A lower bound worked in full for H₂SiP, (3e, 3o)

The model geometry is planar C2v, with these bond lengths in Å: Si–P 2.07; each Si–H 1.49. Angle: H1–Si–H2 112°. H is the Coulomb Hamiltonian of 3 electrons in the 3 natural orbitals of a ²B₂ CASSCF/def2-SVP solution, with 14 inner orbitals (9 a₁, 2 b₁, 3 b₂) kept full.

Orbitals (C2v labels; main atomic weights):
1 (b₁): π(Si–P); P 3p 58%, Si 3p 41%
2 (b₂): P 3p
3 (b₁): π*(Si–P); Si 3p 58%, P 3p 41%

With E_pq = Σ_σ a†_pσ a_qσ, and leaving out the constant energy of the nuclei and inner orbitals, H = Σ h_pq E_pq + ½ Σ (pq|rs)(E_pq E_rs − δ_qr E_ps). The integrals below, rounded to whole millihartrees (mEh), define this finite model, whose lower bounds say nothing about the continuum. Those not related to them by permutation symmetry are zero.
h₁₁ = −952, h₂₂ = −973, h₃₃ = −748, h₁₃ = 103
(11|11) = 330, (22|22) = 403, (33|33) = 312, (11|22) = 313, (11|33) = 310, (22|33) = 288
(12|12) = 15, (13|13) = 88, (23|23) = 10
(11|13) = −29, (12|23) = −10, (13|22) = −73, (13|33) = −8

Enclose its lowest doublet energy E by a trial state and a certificate short enough to check.

Energy bounds are rounded outwards (lower ones down, upper ones up), and floors on eigenvalues and the certificate's constant are rounded down. Gaps come from the printed energies.

The determinant Φ with occupations |210⟩ has E₀ = 2h₁₁ + h₂₂ + (11|11) + 2(11|22) − (12|12) = −1936. These orthogonal functions have its spin:
E₃₁²Φ/2, with coupling to Φ (13|13) = 88, lies −2h₁₁ + 2h₃₃ − (11|11) + (33|33) − 2(11|22) + 2(22|33) + (12|12) − (23|23) = 345 above it
E₃₂E₂₁Φ, with squared norm 2 and coupling to Φ h₁₃ + (11|13) + (12|23) + (13|22) = −9
On Φ and these, H − E₀ has the lower triangle [0; 88, 345; −9, 42, 265]. The coefficients 1, −0.25, 0.06 give E ≤ −1936 − 23.8235/1.0697 ≤ −1958.27. Full CI, which is numerically exact, gives E ≤ −1958.955, so the correlation energy E₀ − E is 22.955 mEh.

On 3 electrons, H is a sum over pairs of K = (h + h′)/2 + v, where h and h′ act on the pair's two electrons and v is their repulsion. A doublet has on average 1.5 singlet and 1.5 triplet pairs. Each costs at least K's lowest eigenvalue for its spin (the D condition). The normalized pair 11 has 2×(−952)/2 + 330 = −622.0, and 12 has (−952 − 973)/2 + 313 ± 15. Here are K's blocks, as rounded lower triangles, each with a floor on its eigenvalues that was proved by exact elimination.
Singlet 11, 13, 22, 33: [−622.0; 31.8, −452.0; 15.0, −14.1, −570.0; 88.0, 61.5, 10.0, −436.0] ≥ −658.7
Singlet 12, 23: [−634.5; −31.5, −562.5] ≥ −646.4
Triplet 12, 23: [−664.5; 11.5, −582.5] ≥ −666.1
Triplet 13: −628.0
So E ≥ −1.5×658.7 − 1.5×666.1 = −1987.2, a gap of 123% of the correlation energy.

Holes give the Q condition. The full shell has the Fock elements F₁₁ = −952 + 330 + 2×313 − 15 + 2×310 − 88 = 521, F₂₂ = −973 + 403 + 2×313 − 15 + 2×288 − 10 = 607, F₃₃ = −748 + 312 + 2×310 − 88 + 2×288 − 10 = 662 and F₁₃ = −70, and the energy tr(h + F) = −883. Its 3 holes have −F for h and the same repulsion, and form 1.5 singlet and 1.5 triplet pairs.
Singlet 11, 13, 22, 33: [−191.0; 8.5, −193.5; 15.0, −14.1, −204.0; 88.0, 38.2, 10.0, −350.0] ≥ −394.3
Singlet 12, 23: [−236.0; −48.0, −336.5] ≥ −355.8
Triplet 12, 23: [−266.0; 28.0, −356.5] ≥ −364.5
Triplet 13: −369.5
So E ≥ −883 − 1.5×394.3 − 1.5×369.5 = −2028.7, a gap of 304%.

Subtracting squares first does better. Let γ_pq = ⟨E_pq⟩ and Γ_pq,rs = Σ_στ ⟨a†_pσ a†_qτ a_sτ a_rσ⟩ = Γ_qp,sr = Γ_rs,pq in a real state, so that ⟨H⟩ = Σ h_pq γ_pq + ½ Σ (pr|qs) Γ_pq,rs. ‖B‖² is ⟨B†B⟩ summed over any spin components, P†_pq = a†_p↑a†_q↓ + a†_q↑a†_p↓ (one term if p = q), and σ_pq = a†_p σ a_q with Pauli's matrices.
s₁ = ‖σ₁₃ − 0.24σ₃₁ − 0.22σ₁₁ + 0.13σ₂₂‖² = 0.318γ₁₁ + 0.0507γ₂₂ + 3γ₃₃ − 1.32γ₁₃ − 0.1452Γ₁₁,₁₁ + 0.0572Γ₁₂,₁₂ + 0.1144Γ₁₂,₂₁ − 2.1152Γ₁₃,₁₃ − 1.0576Γ₁₃,₃₁ − 0.0507Γ₂₂,₂₂ + 1.0032Γ₁₁,₁₃ + 1.44Γ₁₁,₃₃ − 0.3952Γ₁₂,₂₃ − 0.1976Γ₁₂,₃₂
s₂ = ‖P†₂₂ + 0.97P†₁₁ + 0.25P†₃₃‖² = 2.0034 − 0.9409γ₁₁ − γ₂₂ − 0.0625γ₃₃ + 0.47045Γ₁₁,₁₁ + 0.5Γ₂₂,₂₂ + 0.03125Γ₃₃,₃₃ + 0.97Γ₁₁,₂₂ + 0.2425Γ₁₁,₃₃ + 0.25Γ₂₂,₃₃
s₃ = ‖P†₂₂ − 0.96P†₁₁ − 0.24P†₃₃‖² = 1.9792 − 0.9216γ₁₁ − γ₂₂ − 0.0576γ₃₃ + 0.4608Γ₁₁,₁₁ + 0.5Γ₂₂,₂₂ + 0.0288Γ₃₃,₃₃ − 0.96Γ₁₁,₂₂ + 0.2304Γ₁₁,₃₃ − 0.24Γ₂₂,₃₃

In ⟨H⟩ − 49.8s₁ − 20.4s₂ − 7s₃, these coefficients change:
constant: −2.0034×20.4 − 1.9792×7 ≥ −54.73
γ₁₁: −952 − 0.318×49.8 + 0.9409×20.4 + 0.9216×7 ≈ −942.19
γ₂₂: −973 − 0.0507×49.8 + 20.4 + 7 ≈ −948.12
γ₃₃: −748 − 3×49.8 + 0.0625×20.4 + 0.0576×7 ≈ −895.72
γ₁₃: 206 + 1.32×49.8 ≈ 271.74
Γ₁₁,₁₁: 165 + 0.1452×49.8 − 0.47045×20.4 − 0.4608×7 ≈ 159.41
Γ₁₂,₁₂: 313 − 0.0572×49.8 ≈ 310.15
Γ₁₂,₂₁: 15 − 0.1144×49.8 ≈ 9.3
Γ₁₃,₁₃: 310 + 2.1152×49.8 ≈ 415.34
Γ₁₃,₃₁: 88 + 1.0576×49.8 ≈ 140.67
Γ₂₂,₂₂: 201.5 + 0.0507×49.8 − 0.5×20.4 − 0.5×7 ≈ 190.32
Γ₃₃,₃₃: 156 − 0.03125×20.4 − 0.0288×7 ≈ 155.16
Γ₁₁,₁₃: −58 − 1.0032×49.8 ≈ −107.96
Γ₁₁,₂₂: 15 − 0.97×20.4 + 0.96×7 ≈ 1.93
Γ₁₁,₃₃: 88 − 1.44×49.8 − 0.2425×20.4 − 0.2304×7 ≈ 9.73
Γ₁₂,₂₃: −20 + 0.3952×49.8 ≈ −0.32
Γ₁₂,₃₂: −146 + 0.1976×49.8 ≈ −136.16
Γ₂₂,₃₃: 10 − 0.25×20.4 + 0.24×7 = 6.58
Sharing each, unrounded, among its equal moments gives new integrals, and a new K.
Singlet 11, 13, 22, 33: [−623.37; 19.73, −362.95; 1.93, −14.14, −567.48; 9.73, 84.76, 6.58, −585.40] ≥ −625.73
Singlet 12, 23: [−625.70; −0.31, −623.92] ≥ −625.76
Triplet 12, 23: [−644.31; −0.01, −643.92] ≥ −644.32
Triplet 13: at least −644.29
So E ≥ −54.73 − 1.5×625.76 − 1.5×644.32 = −1959.85, a gap of 3.9%, and with the short trial state −1959.85 ≤ E ≤ −1958.27.

What each square buys, with the weights optimized afresh each time:
square | E ≥ with those up to it | E ≥ with all but it
s₁ | −1973.8 | −1987.2
s₂ | −1961.8 | −1970.0
s₃ | −1959.8 | −1961.8

A semidefinite program over all squares of aa, a†a† and a†a (DQG) certifies −1959.568 (a gap of 2.7%, in 0.02 s). Adding T1 and T2′, the sums of two squares of cubic operators whose three-electron terms cancel, gives −1958.956 (exact but for rounding).